Cutting an 11-site piece of the triangular lattice into fragments: lower bounds in the Hubbard model

The sites, with one orbital each, lie on a triangular grid:

   1
 2   3   4   5
       6   7   8
 9  10  11

The 17 nearest-neighbour bonds are 1–2–3–4–5, 6–7–8, 9–10–11, 1–3, 3–6, 4–6, 4–7, 5–7, 5–8, 6–10, 6–11 and 7–11. The Hamiltonian is H = −t Σ hᵢⱼ + Σ εᵢnᵢ + U Σ nᵢ↑nᵢ↓, where hᵢⱼ = Σσ (c†ᵢσ cⱼσ + h.c.) hops along a bond. Here t = −1 and U = 6, so energies are in units of |t|. The site energy εᵢ is 2 on site 11, and 0 elsewhere.

We bound E₀, the lowest energy of this finite lattice model with 10 electrons, using interacting pieces of at most six sites.

Bounds are rounded outwards (lower ones down, upper ones up, after a tiny safety margin that can shift even round values), unless marked “about”. Gaps and percentages come from the printed numbers.

From above, the best determinant found, which breaks spin symmetry with |n↑ − n↓| up to 0.94, gives −4.398 and a Lanczos vector of spin 0 over 213,444 determinants gives E₀ ≤ −5.717, with a hopping energy of −9.99. For a lower bound, put xᵢ = nᵢ − 1 and qᵢ = xᵢ²/2. Since Σxᵢ = −1, the on-site terms equal 6Σqᵢ + 2x₁₁ − 1, and any multiple μ(Σxᵢ + 1) can be subtracted. If H is cut into pieces, E₀ is at least the sum of their lowest eigenvalues, each taken over all electron numbers N and spins S (Anderson's bound).

Start with the bonds. Each term is shared equally among those of the 17 pieces that contain it. Here μ = −3, which leaves a constant of 2. Like pieces share a row.

piece | how many | N, S | energy ≥
h₁₂ + 3(q₁ + q₂) + (3/2)(x₁ + x₂) | 1 | 1, 1/2 or 2, 0 | −1.001
h₁₃ + 3q₁ + (3/2)q₃ + (3/2)x₁ + (3/4)x₃ | 2 | 2, 0 | −1.213
h₃₄ + (3/2)(q₃ + q₄) + (3/4)(x₃ + x₄) | 1 | 2, 0 | −1.387
h₃₆ + 1.5q₃ + 1.2q₆ + 0.75x₃ + 0.6x₆ | 3 | 2, 0 | −1.439
h₄₅ + (3/2)q₄ + 2q₅ + (3/4)x₄ + x₅ | 1 | 2, 0 | −1.315
h₅₇ + 2q₅ + 1.2q₇ + x₅ + 0.6x₇ | 2 | 2, 0 | −1.372
h₅₈ + 2q₅ + 3q₈ + x₅ + (3/2)x₈ | 1 | 2, 0 | −1.125
h₆₇ + 1.2(q₆ + q₇) + 0.6(x₆ + x₇) | 1 | 2, 0 | −1.489
h₆,₁₁ + 1.2q₆ + 2q₁₁ + 0.6x₆ + (5/3)x₁₁ | 2 | 2, 0 | −1.478
h₇₈ + 1.2q₇ + 3q₈ + 0.6x₇ + 1.5x₈ | 1 | 2, 0 | −1.276
h₉,₁₀ + 6q₉ + 2q₁₀ + 3x₉ + x₁₀ | 1 | 1, 1/2 | −1.001
h₁₀,₁₁ + 2(q₁₀ + q₁₁) + x₁₀ + (5/3)x₁₁ | 1 | 1, 1/2 | −1.388

So E₀ ≥ 2 − 1.001 − 2×1.213 − 1.387 − 3×1.439 − 1.315 − 2×1.372 − 1.125 − 1.489 − 2×1.478 − 1.276 − 1.001 − 1.388 = −20.425. The pieces' ground states disagree: ⟨q₁₁⟩ is 0.190 in {6, 11} but 0.329 in {10, 11} (the symmetry-averaged trial state has 0.274). Moving a little of a term to the piece where it contributes the higher energy raises the sum.

The next table tunes the shares, then adds a free-electron piece that spans the whole graph (its minimum is −Σ|one-electron levels|), and then lets overlapping pieces trade terms Sᵢ·Sⱼ, xᵢxⱼ and longer hops that cancel in the sum. Each entry has its own tuned μ. A piece that lies inside a larger one is dropped. A linking piece is a bond that those rings miss, with its neighbours if that makes at most six.

pieces | how many | sites in each | equal | tuned | free piece | trades | gap/hopping energy | seconds
bonds | 17 | 2 | −20.40 | −20.03 | −11.49 | −11.49 | 58% | 2.1
stars (a site and its neighbours) | 5 | 4–6 | −7.41 | −6.40 | −6.40 | −6.33 | 6.1% | 11
connected triples | 30 | 3 | −13.01 | −8.58 | −8.33 | −8.27 | 26% | 8.8
connected sets of four | 53 | 4 | −12.33 | −7.09 | −7.09 | −6.98 | 13% | 75
fused triangles (joined in pairs where they share a bond) with linking pieces | 7 | 3–4 | −8.57 | −7.28 | −7.28 | −7.23 | 15% | 1.9

For the stars, the three steps remove 60%, 0% and 4% of the equal shares' gap. Without the free piece, the tuned bonds do worse than simply dropping U, which gives about −14.15.

Here is a whole certificate on the stars, with the shares from the column “tuned” rounded. Here μ = −1.1, which leaves a constant of 0.1. A piece's slack is its mean in the trial state less its bound.

piece | copies | N, S | energy ≥ | slack
h₁₂ + h₁₃ + h₂₃ + 0.55h₃₄ + 0.5h₃₆ + 0.25h₄₆ + 6(q₁ + q₂) + 4.7q₃ + 1.1q₄ + 0.65q₆ + 1.1(x₁ + x₂) + 0.85x₃ + 0.3x₄ + 0.25x₆ | 1 | 5, 1/2 | −1.547 | 0.181
0.1(h₃₄ + h₄₆) + 0.05(h₃₆ + h₄₇ + h₅₇ + h₆₇) + 0.15h₄₅ + 0.25q₃ + 1.1q₄ + 0.35q₅ + 0.2q₆ + 0.05q₇ + 0.05(x₃ + x₅ + x₆) + 0.15x₄ | 1 | 4, 0 | −0.229 | 0.060
0.35(h₃₄ + h₇,₁₁ + h₁₀,₁₁) + 0.45(h₃₆ + h₄₆ + h₆₇ + h₆,₁₀) + 0.1h₄₇ + 0.6h₆,₁₁ + 1.05q₃ + q₄ + 3.7q₆ + 0.8q₇ + 1.1q₁₀ + 2.5q₁₁ + 0.2(x₃ + x₄) + 0.65x₆ + 0.1x₇ + 0.15x₁₀ + 1.45x₁₁ | 1 | 5, 1/2 | −1.555 | 0.243
0.85(h₄₅ + h₄₇) + 0.2h₄₆ + 0.95h₅₇ + h₅₈ + h₇₈ + 0.5h₆₇ + 0.25h₆,₁₁ + 0.65h₇,₁₁ + 2.8q₄ + 5.65q₅ + 0.9q₆ + 5.15q₇ + 6q₈ + 2.15q₁₁ + 0.45x₄ + 1.05(x₅ + x₁₁) + 0.05x₆ + x₇ + 1.1x₈ | 1 | 6, 0 | −2.147 | 0.176
0.55h₆,₁₀ + 0.15h₆,₁₁ + h₉,₁₀ + 0.65h₁₀,₁₁ + 0.55q₆ + 6q₉ + 4.9q₁₀ + 1.35q₁₁ + 0.1x₆ + 1.1x₉ + 0.95x₁₀ + 0.6x₁₁ | 1 | 3, 1/2 | −1.074 | 0.075

So E₀ ≥ 0.1 − 1.547 − 0.229 − 1.555 − 2.147 − 1.074 = −6.452. The slacks add up to 0.735, which is this certificate's gap, and 33% of that lies in the piece on {3, 4, 6, 7, 10, 11}. The best entry in the table of all the cuts gives −6.33 ≤ E₀ ≤ −5.717.